The ground-state spin of spins 5/2 on a 16-site fragment of the triangular lattice

All 16 sites have spin s = 5/2. H = Σ J Sᵢ·Sⱼ over 25 bonds:
J = 3 on 5–9, 9–11
J = 1 on 1–4, 2–3, 2–6, 2–7, 3–7, 4–8, 5–8, 6–7, 6–9, 8–10, 8–11, 9–12, 10–14, 12–13, 12–15, 13–15, 13–16, 15–16
J = −1 on 4–5, 5–6, 8–9, 10–11, 11–12
Without diagonalizing, which total spin from 0 to 40 has the least energy E(S)? M is the total Sᶻ.

Bounds are rounded outwards (lower ones down, upper ones up). Differences and the percentage come from the printed bounds.

Lieb–Mattis fails on the loop 2–3–7–2, with its 3 antiferromagnetic bonds. A best collinear state turns 3, 4, 5, 6, 10, 11, 12, 16 down and frustrates 2–7, 13–15, for an energy −181.25 + 2×12.5 = −156.25 and |M| = 0.

S(A) sums the spins on the sites A, and a ⊗ b → c gives the sizes of two spins and of their sum. In a coupled state Sᵢ acts as gᵢS(A) (projection theorem), with g = 1 at first. Joining A to B adds the energy K times the product S(A)·S(B), where K = Σ J gᵢgⱼ over the bonds between them:
  Align S(1,8,14) to 15/2: g = 1/3.
  Align S(2,7) to 5: g = 1/2, inner bonds 1×6.25 = 6.25.
  Align S(4,10) to 5: g = 1/2.
  Align S(5,6,11,12) to 10: g = 1/4, inner bonds −2×1×6.25 = −12.5.
  Align S(13,15) to 5: g = 1/2, inner bonds 1×6.25 = 6.25.
  S(13,15) with S₁₆, 5 ⊗ 5/2 → 5/2: product (8.75 − 30 − 8.75)/2 = −15, K = 2×1×(1/2) = 1, energy −15; g scales by (30 − 15)/8.75 = 12/7 and −5/7.
  S(2,7) with S₃, 5 ⊗ 5/2 → 5/2: product (8.75 − 30 − 8.75)/2 = −15, K = 2×1×(1/2) = 1, energy −15; g scales by (30 − 15)/8.75 = 12/7 and −5/7.
  S(1,8,14) with S(13,15,16), 15/2 ⊗ 5/2 → 10: product (110 − 63.75 − 8.75)/2 = 18.75, K = 0, energy 0; g scales by (63.75 + 18.75)/110 = 3/4 and 1/4.
  S(5,6,11,12) with S₉, 10 ⊗ 5/2 → 15/2: product (63.75 − 110 − 8.75)/2 = −27.5, K = 2×3×(1/4) + 2×1×(1/4) = 2, energy −55; g scales by (110 − 27.5)/63.75 = 22/17 and −5/17.
  S(1,8,13,14,15,16) with S(2,3,7), 10 ⊗ 5/2 → 25/2: product (168.75 − 110 − 8.75)/2 = 25, K = 0, energy 0; g scales by (110 + 25)/168.75 = 4/5 and 1/5.
  S(4,10) with S(5,6,9,11,12), 5 ⊗ 15/2 → 25/2: product (168.75 − 30 − 63.75)/2 = 37.5, K = −2×1×(11/34)×(1/2) = −11/34, energy −825/68; g scales by (30 + 37.5)/168.75 = 2/5 and 3/5.
  S(1,2,3,7,8,13,14,15,16) with S(4,5,6,9,10,11,12), 25/2 ⊗ 25/2 → 0: product (0 − 168.75 − 168.75)/2 = −168.75, K = 4×1×(1/5)×(1/5) + 4×1×(6/35)×(33/170) + 2×1×(33/170)×(1/5) − 1×(−3/17)×(1/5) = 1208/2975, energy −8154/119.
So min E ≤ 2×6.25 − 12.5 − 2×15 − 55 − 825/68 − 8154/119 < −165.65, with S = 0. A matrix-product state certifies E(0) ≤ −171.96. Any sector with a lower bound above that is out.

Split H − 3M into solvable pieces, whose minima add up to a lower bound. M′ is a piece's own M:
  S₁·S₄ − 3M′ is least at 5/2 ⊗ 5/2 → 2: −5.75 − 3×2 = −11.75; likewise S₁₀·S₁₄
  −S₄·S₅ is least at 5/2 ⊗ 5/2 → 5: −6.25; likewise S₁₀·S₁₁
  −S₅·S₆ is least at 5/2 ⊗ 5/2 → 5: −6.25; likewise S₁₁·S₁₂
  −S₈·S₉ is least at 5/2 ⊗ 5/2 → 5: −6.25
  0.2 S₂·S(3,6) − 0.7M′ is least at 5/2 ⊗ 5 → 5/2: 0.2×(−15) − 0.7×(5/2) = −4.75; likewise S₇·S(3,6), S₁₃·S(12,16) and S₁₅·S(12,16)
  S₈·S(4,10) is least at 5/2 ⊗ 5 → 5/2: −15
  S₉·S(5,6,11) is least at 5/2 ⊗ 15/2 → 5: −21.25; likewise S₉·S(5,11,12)
  0.25 S(2,3,7)² − 0.7M′ is least at spin 1/2: 0.25×0.75 − 0.7×(1/2) = −0.1625; likewise S(13,15,16)²
  0.25 S(2,6,7)² − 0.7M′ is least at spin 1/2: 0.25×0.75 − 0.7×(1/2) = −0.1625; likewise S(12,13,15)²
  0.3 S(2,7)·S(3,6) − 0.9M′ is least at 5 ⊗ 5 → 2: 0.3×(−27) − 0.9×2 = −9.9; likewise S(12,16)·S(13,15)
  S(5,11)·S(8,9) − 3M′ is least at 5 ⊗ 5 → 2: −27 − 3×2 = −33
Bonds in several pieces get their full J: 0.5 + 0.3 + 0.2 = 1 on 2–3, 2–6; 2×0.5 = 1 on 2–7; 3×1 = 3 on 5–9 (and bonds equivalent by symmetry). The pieces' fields total 3 on 1, 4, 5, 8, 9, 10, 11, 14; 0.9 + 3×0.7 = 3 on 2, 3, 6, 7, 12, 13, 15, 16. Subtract the squares' s(s+1) terms, 26.25. The sum is −2×11.75 − 2×6.25 − 2×6.25 − 6.25 − 4×4.75 − 15 − 2×21.25 − 2×0.1625 − 2×0.1625 − 2×9.9 − 33 − 26.25 = −210.95, so at M = S, E(S) ≥ −210.95 + 3S. That reaches −171.96 at S ≈ 12.997, and excludes S ≥ 13.

A moment bound minimizes ⟨H⟩ requiring only ⟨O†O⟩ ≥ 0 for spin polynomials O of a given degree, and that S² acts as S(S+1) in the moments used. Optimality adds two facts about a sector's lowest state: ⟨[H, Sᵢ·Sⱼ×Sₖ]⟩ = 0, and ⟨[O, [H, O]]⟩ ≥ 0 for O = Σ c Sᵢ·Sⱼ. Certified bounds on E(S) (costs are for S = 0), with a dash where one wasn't run:
S | multiplets | degree 1 (50 moments, <0.1 s) ≥ | degree 2 (2363, 14 s) ≥ | + optimality (2363, 20 s) ≥ | trial ≤
0 | 1.7×10⁹ | −218.76 | −172.23 | −172.16 | −171.96
1 | 4.9×10⁹ | −218.53 | −172.06 | −171.99 | −171.71
2 | 7.9×10⁹ | −218.08 | −171.62 | – | –
3 | 1.0×10¹⁰ | −217.41 | −170.93 | – | –
4 | 1.2×10¹⁰ | −216.50 | −170.02 | – | –
5 | 1.4×10¹⁰ | −215.37 | −168.86 | – | –
6 | 1.4×10¹⁰ | −214.01 | −167.47 | – | –
7 | 1.4×10¹⁰ | −212.42 | −165.82 | – | –
8 | 1.4×10¹⁰ | −210.59 | −163.93 | – | –
9 | 1.3×10¹⁰ | −208.53 | −161.78 | – | –
10 | 1.1×10¹⁰ | −206.22 | −159.37 | – | –
11 | 1.0×10¹⁰ | −203.68 | −156.70 | – | –
12 | 8.5×10⁹ | −200.88 | −153.77 | – | –
13 | 7.0×10⁹ | −197.84 | −150.56 | – | –
The spins not listed are already excluded.

Degree 1 removes none; degree 2 removes S = 2 to 12; optimality removes none. E(0) is enclosed to 0.2 (0.12% of 171.96). The bounds don't decide between S = 0 and 1. The trial energy for S = 1 is 0.25 above that for 0, and E(1) is enclosed to 0.28.

Uncertified, symmetrized ⟨Sᵢ·Sⱼ⟩ at S = 0 in the last relaxation (trial state in brackets), for one bond of each symmetry class: −7.67 (−7.64) on 1–4, −7.40 (−7.40) on 2–3, −7.02 (−7.00) on 2–6, 6.23 (6.25) on 2–7, 5.93 (5.93) on 4–5, −6.63 (−6.64) on 4–8, 5.90 (5.90) on 5–6, −6.76 (−6.75) on 5–8, −7.14 (−7.13) on 5–9, −6.11 (−6.12) on 6–9, 6.09 (6.09) on 8–9.